The Neumann gap of a polyomino of 15 squares

· · · A B
· · · C D
E F G H ·
I J K L M
N · O · ·

With ∂ψ/∂n = 0 on the boundary of these 15 unit squares, the continuum −∇² has λ₁ = 0. Bound λ₂. Does the Payne–Weinberger bound for convex regions survive?

Bounds are rounded outwards (lower ones down, upper ones up). Widths and ratios come from the printed bounds.

Let m be the mean of ψ on a square. Over adjacent pairs, Σ(m − m′)² ≤ ∫|∇ψ|², and the variance within the squares is at most ∫|∇ψ|²/π². Adding the variances between and within them gives 1/λ₂ ≤ 1/a + 1/π², where a is the gap of the squares' graph Laplacian.

Dropping BD, EI, FJ and HL leaves a tree. Join every pair of squares by its path. By Cauchy–Schwarz, 15/a is at most the largest total length of the paths through one link.

link | smaller side | sizes | each side's summed distances to it | total length
GK | IJKLMNO | 7, 8 | 10, 16 | 7×8 + 8×10 + 7×16 = 248
GH | ABCDH | 5, 10 | 8, 20 | 5×10 + 10×8 + 5×20 = 230
CH | ABCD | 4, 11 | 4, 30 | 4×11 + 11×4 + 4×30 = 208
JK | IJN | 3, 12 | 3, 28 | 3×12 + 12×3 + 3×28 = 156
AC | AB | 2, 13 | 1, 42 | 2×13 + 13×1 + 2×42 = 123
IJ | IN | 2, 13 | 1, 40 | 2×13 + 13×1 + 2×40 = 119
KL | LM | 2, 13 | 1, 31 | 2×13 + 13×1 + 2×31 = 101
FG | EF | 2, 13 | 1, 30 | 2×13 + 13×1 + 2×30 = 99
AB | B | 1, 14 | 0, 55 | 14 + 55 = 69
IN | N | 1, 14 | 0, 53 | 14 + 53 = 67
CD | D | 1, 14 | 0, 44 | 14 + 44 = 58
LM | M | 1, 14 | 0, 44 | 14 + 44 = 58
EF | E | 1, 14 | 0, 43 | 14 + 43 = 57
KO | O | 1, 14 | 0, 33 | 14 + 33 = 47

So a ≥ 15/248 and λ₂ ≥ 0.0601. The full Laplacian has the diagonal (2, 2, 3, 2, 2, 3, 3, 3, 3, 3, 4, 3, 1, 1, 1). With 0.153 taken off it, the pivots are 1.85, 1.31, 2.08, 0.119, 1.85, 2.31, 2.41, −1.92, 2.16, 1.61, 2.65, 3.18, 0.532, 0.086, 0.040. Only H's is negative, so a > 0.153 and λ₂ ≥ 0.150. From above, try a bilinear ψ with these corner values:

  ·   ·   ·  23  24  24
  ·   ·   ·  20  21  22
−16 −14  −7   6  15  21
−17 −14  −8  −1   2   1
−18 −16  −8  −5   0   1
−19 −20  −7  −8   ·   ·

Summed from A to O, ∫|∇ψ|² = (60 + 40 + 814 + 172 + 40 + 256 + 732 + 852 + 52 + 304 + 190 + 154 + 10 + 48 + 28)/6 = 1876/3, ∫ψ² = (17454 + 18652 + 9040 + 14122 + 8392 + 4288 + 582 + 1506 + 9532 + 4912 + 1180 + 112 + 40 + 12012 + 1774)/36 = 51799/18 and ∫ψ = −3/2. Without its mean, ψ gives λ₂ ≤ 0.218. On triangles of diameter h, Crouzeix–Raviart elements with Liu's correction, and conforming linear ones, give these lower and upper bounds:

h | edges | lower | upper | width/upper | time
1 | 102 | 0.171 | 0.221 | 23% | 10 ms
1/2 | 384 | 0.184 | 0.204 | 9.8% | 20 ms
1/4 | 1488 | 0.1895 | 0.1971 | 3.9% | 40 ms
1/8 | 5856 | 0.1917 | 0.1947 | 1.5% | 0.3 s (also bounding λ₃ to λ₆)

The farthest corners are 5 apart across and 5 in height. For a convex region, Payne and Weinberger would give λ₂ ≥ π²/50 = 0.197. Here that is false: it is 1.01 times the upper bound 0.1947.